Hydrogen in a hard sphere with a field gradient and an electric field

In atomic units and without spin, H = ½p² − 1/r − 0.2(2z² − x² − y²) + 0.9z in the continuum ball r < 2, with ψ = 0 at its wall. Enclose E, the lowest level with L_z = 0. Levels are counted within that sector.

Bounds are rounded outwards (lower ones and floors down, upper ones up). Gaps come from the printed numbers.

Split off U = −0.2(2z² − x² − y²) + 0.9z, which is at least −1.6 − 1.8 = −3.4 in the ball. The rest separates, and local energies bound its first levels:
level | orbital | at least | with U = −3.4
1 | 1s | −0.126 | −3.526
2 | 2p | 1.576 | −1.824
3 | 3d | 3.327 | −0.073
4 | 2s | 3.327 | −0.073
5 | 4f | 5.342 | 1.942

Try f = (2 − r)Y(0, 0), where Y(ℓ, m) are normalized spherical harmonics with Condon–Shortley signs.
  (2z² − x² − y²)Y(0, 0) = r²[(2√5/5)Y(2, 0)], and ⟨r²⟩ = 8/7.
  zY(0, 0) = r[(√3/3)Y(1, 0)], and ⟨r⟩ = 1.
With ⟨½p²⟩ = 5/4 and ⟨1/r⟩ = 5/4, E ≤ 1.25 − 1.25 ≤ 0.000, and the variance is 0.9945. Temple's bound E ≥ ⟨H⟩ − variance/(ρ − ⟨H⟩) needs a floor ρ under level 2 but above ⟨H⟩, and −1.824 is too low.

To raise it, replace U by sU − 3.4(1 − s), so that every level rises with s. A floor ρ for one level then stays valid at larger s. There, each negative root of (H − ρ)v = μ(H − ρ)²v in a basis gives a floor ρ + 1/μ for one of the levels below (Lehmann). With 105 polynomials, and each s chosen beforehand from their Ritz values:
s | floor used | new floors, from level 1 | seconds, given the matrices
0.55 | 1.942 for level 5 | −1.708, −0.117, 1.618, 1.861 | 0.005
0.6 | 1.861 for level 4 | −1.549, 0.035, 1.774 | 0.004
1 | 1.774 for level 3 | −0.319, 1.235 | 0.004
With ρ = 1.235 as the floor for level 2, the single function f gives about 0.0000 − 0.9945/1.235, so E ≥ −0.81. Two orthogonal functions, each normalized, do better:
function | row of H | row of H² | coefficient
(2 − r)Y(0, 0) | 0, 0.661 | 0.995, 3.576 | 5
(2 − r)(r − 1)Y(0, 0) | 0.661, 3.500 | 3.576, 20.586 | −1
That mixture has ⟨H⟩ ≈ −3.11/26 ≈ −0.1196, ⟨H²⟩ ≈ 9.701/26 ≈ 0.3731 and variance 0.3588, so −0.39 ≤ E ≤ −0.11.

Lehmann's lower bound is Temple's for the best mixture. Here it and Ritz's upper bound use polynomials in r, x, y and z that vanish at the wall, and Δ ≈ 1.55 is the distance to level 2.
degree | functions | Lehmann from 1.235 | Ritz | gap/Δ | seconds, given the matrices
1 | 1 | −0.81 | 0.01 | 0.53 | 0.003
2 | 3 | −0.38 | −0.25 | 0.084 | 0.003
3 | 6 | −0.322 | −0.308 | 0.0090 | 0.003
4 | 10 | −0.3190 | −0.3177 | 8.4e-4 | 0.003
5 | 15 | −0.31887 | −0.31869 | 1.2e-4 | 0.003
7 | 28 | −0.3187895 | −0.3187825 | 4.5e-6 | 0.003
9 | 45 | −0.318782879 | −0.318782851 | 1.8e-8 | 0.004
The first floor, −1.824, is below E itself.

The best function has ⟨2z² − x² − y²⟩ ≈ 0.397 (f has 0) and ⟨z⟩ ≈ −0.395 (f has 0), and its largest weights are 0.87908 on Y(0, 0), 0.10656 on Y(1, 0), 0.01346 on Y(2, 0), 8.5e-4 on Y(3, 0) and 4.8e-5 on Y(4, 0) (uncertified).

Scaling the applied fields:
factor | steps in s | level 2's floor before | after | lower | upper
0.1 | 1 | 1.236 | 1.552 | −0.12654 | −0.12653
0.3 | 1 | 0.556 | 1.496 | −0.13958 | −0.13957
0.7 | 3 | −0.804 | 1.357 | −0.21304 | −0.21303
1 | 3 | −1.824 | 1.235 | −0.31879 | −0.31878
1.3 | 4 | −2.844 | 1.108 | −0.47577 | −0.47576